Free energy of the three-state Potts ferromagnet in a field on the square lattice

The infinite square lattice has a site at each integer (x,y). Bonds join sites that differ by (1,0) or (0,1). Each site has a colour a, b or c. δᵢⱼ is 1 for equal colours, uᵢ is 1 for colour a, and both are otherwise 0. The Boltzmann weight has a factor 3^δᵢⱼ for each bond and (1/3)^uᵢ for each site. Bound κ = lim Z^(1/N), where Z sums these weights on a rectangle of N sites with free boundaries. The free energy per site is −kT ln κ.

Bounds are rounded outwards (lower ones down, upper ones up), and the gaps between them come from the printed numbers.

Let λₙ and μₙ be the growth factors of Z per row on an open strip and on a cylinder, with rows of n sites. Building Z column by column instead uses a matrix S that is symmetric, because the weights are mirror symmetric. It is also positive semidefinite, by Schur's product theorem, since the matrix of weights along a bond of a row is. Rayleigh's principle for S, with half of a strip as trial vector, gives κ^(n−m) ≥ λₙ/λₘ for any m < n, and tr Sⁿ gives κⁿ ≤ μₙ (Calkin–Wilf).

Each growth factor is the top eigenvalue of a transfer matrix T. Rows equivalent under spatial symmetry or exchanging b with c form one class. Entry (i, j) sums the weights of all rows of class j that can follow one of class i.

Strip of 1, on a, b: 3T = [3 6; 1 12], so λ₁ = (15 + √105)/6 ≈ 4.2078.
Strip of 2, on aa, ab, bb, bc: 3T = [9 12 18 6; 3 14 36 12; 1 8 90 18; 1 8 54 30] has the characteristic factor x³ − 125x² + 1920x − 6000, so λ₂ ≈ 35.896.
Cylinder of 2, joined both ways round, on aa, ab, bb, bc: 3T = [27 12 54 6; 9 14 108 12; 3 8 270 18; 3 8 162 30] maps (9, 16, 37, 24) to (2577, 4589, 10577, 6869), so 10577/37 ≤ 3μ₂ ≤ 4589/16. Numerically, μ₂ ≈ 95.298.
Strip of 3, on aaa, aab, aba, abb, abc, bab, bac, bbb, bbc, bcb: 9T = [81 108 18 108 36 18 18 162 108 18; 27 126 6 126 42 36 36 324 216 36; 27 36 36 216 72 6 6 324 216 36; 9 42 12 306 66 12 12 810 432 54; 9 42 12 198 102 12 12 486 432 90; 9 72 2 72 24 90 54 810 324 90; 9 72 2 72 24 54 90 486 540 54; 3 24 4 180 36 30 18 2268 648 108; 3 24 4 144 48 18 30 972 1080 108; 3 24 4 108 60 30 18 972 648 252] maps (5, 9, 9, 19, 14, 17, 14, 41, 26, 23) to (14517, 25149, 25809, 53325, 39321, 48405, 39801, 117273, 74817, 66417), so 25149/9 ≤ 9λ₃ ≤ 14517/5. Numerically, λ₃ ≈ 318.00.
Cylinder of 3, on aaa, aab, abb, abc, bbb, bbc: 3T = [81 54 54 18 162 54; 27 48 78 26 324 108; 9 26 114 26 810 198; 9 26 78 38 486 234; 3 12 90 18 2268 324; 3 12 66 26 972 468] maps (5, 9, 21, 14, 53, 27) to (12321, 22657, 51313, 34525, 131217, 66025), so 51313/21 ≤ 3μ₃ ≤ 22657/9. Numerically, μ₃ ≈ 824.32.

Each eigenvalue lies between a Rayleigh quotient and the largest ratio (Tv)ᵢ/vᵢ of a positive vector (Collatz–Wielandt), and what follows uses those enclosures unrounded, or the exact values. The table takes the best m, and gives the least gap so far in ln κ over the estimated entropy, Δ ≈ 0.14 per site.
n | m | κ ≥ | κ ≤ | gap/Δ | time
2 | 1 | 8.5307 | 9.7621 | 96% | <0.01 s
3 | 2 | 8.8589 | 9.3764 | 41% | <0.01 s
4 | 3 | 8.9745 | 9.2689 | 23% | <0.01 s
5 | 4 | 9.0406 | 9.2287 | 15% | <0.01 s
6 | 5 | 9.0847 | 9.2110 | 9.9% | 0.02 s
7 | 6 | 9.1157 | 9.2025 | 6.8% | 0.04 s
8 | 7 | 9.1379 | 9.1981 | 4.7% | 0.1 s
9 | 8 | 9.1540 | 9.1957 | 3.2% | 0.4 s
10 | 9 | 9.1654 | 9.1944 | 2.3% | 1 s
11 | 10 | 9.1736 | 9.1937 | 1.6% | 4 s
12 | 11 | 9.1794 | 9.1933 | 1.1% | 11 s

The trial vector may also weight the states a, b, c along each side of the strip: (1, 3, 1) lifts λ₂/λ₁ from 8.5307 to 9.1862, and (0, 1, 0) lifts √(λ₅/λ₃) from 9.0075 to 9.1885.

Altogether 9.1885 ≤ κ ≤ 9.1933, so 2.21795 ≤ ln κ ≤ 2.21848. With all weights raised to the powers 1 ∓ 0.1, μ₁₂ gives κ ≤ 7.5016 and κ ≤ 11.3528. As ln κ is convex in that power, chords to κ ≥ 9.1885 bound its slope, the mean log weight per site: 2.028 ≤ ⟨ln w⟩ ≤ 2.116. So the entropy has 0.101 ≤ ln κ − ⟨ln w⟩ ≤ 0.191.